Cluster expansion of a lattice gas on the checkerboard lattice: how to share the energy among clusters

The infinite checkerboard lattice consists of the integer points (x, y) with x + y odd, with metric R² = x² + y². Only symmetries that also keep the grid of points with x and y both even count. Each site has an occupation n = 0 or 1, and H = Σ V nᵢnⱼ + Σ W nᵢnⱼnₖ − Σ μ nᵢ, counting each pair once, with couplings labelled by symmetry class. W acts on every image of the right triangle (−1,0), (1,0), (0,1) (2 per site).

class | R² | example | pairs per site
1 | 2 | (1,0) to (0,1) | 2
2 | 4 | (−1,0) to (1,0) | 1
4 | 10 | (3,0) to (0,1) | 4

Bound the ground-state energy per site, E₀, for (V₁, V₂, V₄, W, μ) = (6, 1, −1, 1, 8), (10, 5, −7, 4, 28) and (6, −1, −1, −1, 3).

With spatial averages θ = ⟨n⟩, P = ⟨nᵢnⱼ⟩ and T = ⟨nᵢnⱼnₖ⟩, the energy per site is E = 2V₁P₁ + V₂P₂ + 4V₄P₄ + 2WT − μθ. If a cluster's energy ε averages to E over its symmetry images, then E₀ ≥ min ε. Equal shares divide each coefficient by the number of such terms in the cluster. Optimized shares, from a linear program, move weight between terms that are congruent under the lattice's symmetries. Consistent marginals also allow differences of congruent products that are not in H, which average to zero too. Every bound is checked exactly on all states. The clusters need not be nested, and a site's letter also stands for its value.

sites | cluster | terms in θ, P₁, P₂, P₄, T | states up to symmetry
4 | a (0,−1), b (1,0), c (3,0), d (0,1) | 4, 2, 2, 2, 1 | 12
6 | a (0,−1), b (−3,0), c (−1,0), d (1,0), e (3,0), f (0,1) | 6, 4, 4, 4, 4 | 30
7 | a (0,−1), b (2,−1), c (−1,0), d (1,0), e (3,0), f (0,1), g (2,1) | 7, 8, 4, 4, 8 | 48
9 | a (1,−2), b (0,−1), c (2,−1), d (−1,0), e (1,0), f (3,0), g (0,1), k (2,1), l (1,2) | 9, 12, 4, 8, 8 | 168
12 | a (0,−1), b (2,−1), c (−1,0), d (1,0), e (3,0), f (0,1), g (2,1), k (−1,2), l (1,2), m (3,2), o (0,3), p (2,3) | 12, 16, 8, 16, 16 | 570

The 6-site cluster can be checked by hand. The table below lists its states up to symmetry, with their sums of the terms in θ, P₁, P₂, P₄, T, and their energies.
For (6, 1, −1, 1, 8), equal shares for (θ, P₁, P₂, P₄, T) are (−4/3, 3, 1/4, −1, 1/2), which gives ε₁ ≥ −109/12. Adding −(29/12)(a + f) + (37/12)(b + e) − (2/3)(c + d) − 2(bc + de) + 4af, which averages to 0, gives ε₁′ ≥ −15/4.
For (10, 5, −7, 4, 28), equal shares are (−14/3, 5, 5/4, −7, 2), which gives ε₂ ≥ −545/12. Adding −(125/24)(a + f) + (79/6)(b + e) − (191/24)(c + d) − (11/4)(bc + de) + (11/2)af − (17/8)(acd + cdf) + (17/8)(acf + adf), which averages to 0, gives ε₂′ ≥ −24.
For (6, −1, −1, −1, 3), equal shares are (−1/2, 3, −1/4, −1, −1/2), which gives ε₃ ≥ −25/4. Adding −(3/2)(a + f) + (5/2)(b + e) − (c + d) − (7/4)(bc + de) + (5/4)cd + (9/4)af, which averages to 0, gives ε₃′ ≥ −2.

abcdef | sums of its terms | 12ε₁ | 4ε₁′ | 12ε₂ | 8ε₂′ | 4ε₃ | 2ε₃′
000000 | 0, 0, 0, 0, 0 | 0 | 0 | 0 | 0 | 0 | 0
000001 | 1, 0, 0, 0, 0 | −16 | −15 | −56 | −79 | −2 | −4
000010 | 1, 0, 0, 0, 0 | −16 | 7 | −56 | 68 | −2 | 4
000011 | 2, 0, 0, 1, 0 | −44 | −12 | −196 | −67 | −8 | −2
000100 | 1, 0, 0, 0, 0 | −16 | −8 | −56 | −101 | −2 | −3
000101 | 2, 1, 0, 0, 0 | 4 | −11 | −52 | −140 | 8 | −1
000110 | 2, 0, 1, 0, 0 | −29 | −8 | −97 | −45 | −5 | −3
000111 | 3, 1, 1, 1, 0 | −21 | −15 | −177 | −140 | 1 | −3
001010 | 2, 0, 0, 0, 0 | −32 | −1 | −112 | −33 | −4 | 1
001011 | 3, 1, 0, 1, 0 | −24 | −8 | −192 | −128 | 2 | 1
001100 | 2, 0, 1, 0, 0 | −29 | −15 | −97 | −192 | −5 | −4
001101 | 3, 2, 1, 0, 1 | 33 | −4 | −9 | −192 | 15 | 3
001110 | 3, 0, 2, 0, 0 | −42 | −15 | −138 | −136 | −8 | −4
001111 | 4, 2, 2, 1, 1 | 8 | −8 | −134 | −192 | 8 | 1
010010 | 2, 0, 0, 0, 0 | −32 | 14 | −112 | 136 | −4 | 8
010011 | 3, 0, 0, 2, 0 | −72 | −9 | −336 | −55 | −14 | 0
010110 | 3, 0, 1, 0, 0 | −45 | −1 | −153 | 23 | −7 | 1
010111 | 4, 1, 1, 2, 0 | −49 | −12 | −317 | −128 | −5 | −1
011110 | 4, 0, 3, 0, 0 | −55 | −15 | −179 | −80 | −11 | −4
011111 | 5, 2, 3, 2, 1 | −17 | −12 | −259 | −192 | 1 | −1
100001 | 2, 0, 1, 0, 0 | −29 | −13 | −97 | −104 | −5 | −4
100011 | 3, 0, 1, 2, 0 | −69 | −14 | −321 | −148 | −15 | −4
100101 | 3, 2, 1, 0, 1 | 33 | 5 | −9 | −92 | 15 | 4
100111 | 4, 2, 2, 2, 1 | −4 | −3 | −218 | −148 | 4 | 0
101011 | 4, 2, 1, 2, 1 | −7 | 4 | −233 | −136 | 5 | 4
101101 | 4, 4, 2, 0, 4 | 110 | 28 | 142 | −72 | 30 | 12
101111 | 5, 4, 3, 2, 4 | 73 | 20 | −67 | −128 | 19 | 8
110011 | 4, 0, 1, 4, 0 | −109 | −15 | −545 | −192 | −25 | −4
110111 | 5, 2, 2, 4, 1 | −44 | −4 | −442 | −192 | −6 | 0
111111 | 6, 4, 4, 4, 4 | 36 | 12 | −276 | −184 | 8 | 4

For (6, 1, −1, 1, 8), take particles only where 3x + y ≡ 1, 3 mod 8 (8-site cell). Its moments (θ, P₁, P₂, P₄, T) are (1/2, 1/8, 1/4, 3/8, 0), so E₀ ≤ −15/4. The table gives a lowest state of each cluster under equal shares, and its lower bounds. Gaps, in brackets, are relative to the ordering energy (a uniformly random configuration’s energy minus this one’s), −3/2 + 15/4 = 9/4. Consistent marginals gain nothing over optimized shares on these clusters.

sites | lowest state | equal | optimized
4 | 1011 | −19/2 (256%) | −19/5 (2.2%)
6 | 110011 | −109/12 (237%) | −15/4
7 | 0110001 | −145/28 (63%) | −15/4
9 | 011101001 | −40/9 (31%) | −15/4
12 | 001110010111 | −53/12 (30%) | −15/4

So E₀ = −15/4. On 4 sites equal shares pick 1011, which, averaged over the cluster's symmetries, gives ⟨ad⟩ = 1 but ⟨bc⟩ = 0, although these are congruent.

For (10, 5, −7, 4, 28), take vacancies only where 3x + y ≡ 1 mod 8 (8-site cell). Its moments are (3/4, 1/2, 1/2, 5/8, 1/4), so E₀ ≤ −24. Gaps, in brackets, are relative to the ordering energy, −55/4 + 24 = 41/4. Consistent marginals gain nothing over optimized shares on these clusters.

sites | lowest state | equal | optimized
4 | 1011 | −93/2 (220%) | −73/3 (3.3%)
6 | 110011 | −545/12 (209%) | −24
7 | 1110111 | −75/2 (132%) | −24
9 | 111101111 | −631/18 (108%) | −24
12 | 111011110111 | −179/6 (57%) | −24

So E₀ = −24. On 4 sites equal shares pick 1011, which gives ⟨b⟩ = 0 but ⟨a⟩ = 1.

For (6, −1, −1, −1, 3), take particles only where x ≡ 1 mod 2 (2-site cell). Its moments are (1/2, 0, 1/2, 0, 0), so E₀ ≤ −2. Gaps, in brackets, are relative to the ordering energy, 2. Consistent marginals gain nothing over optimized shares on these clusters.

sites | lowest state | equal | optimized
4 | 1011 | −27/4 (238%) | −11/5 (10%)
6 | 110011 | −25/4 (213%) | −2
7 | 0110001 | −99/28 (77%) | −2
9 | 001100010 | −9/4 (13%) | −2
12 | 001110000011 | −5/2 (25%) | −2

So E₀ = −2.

The linear programs for the two largest clusters took 0.08 s on 9 sites and 0.2 s on 12 sites.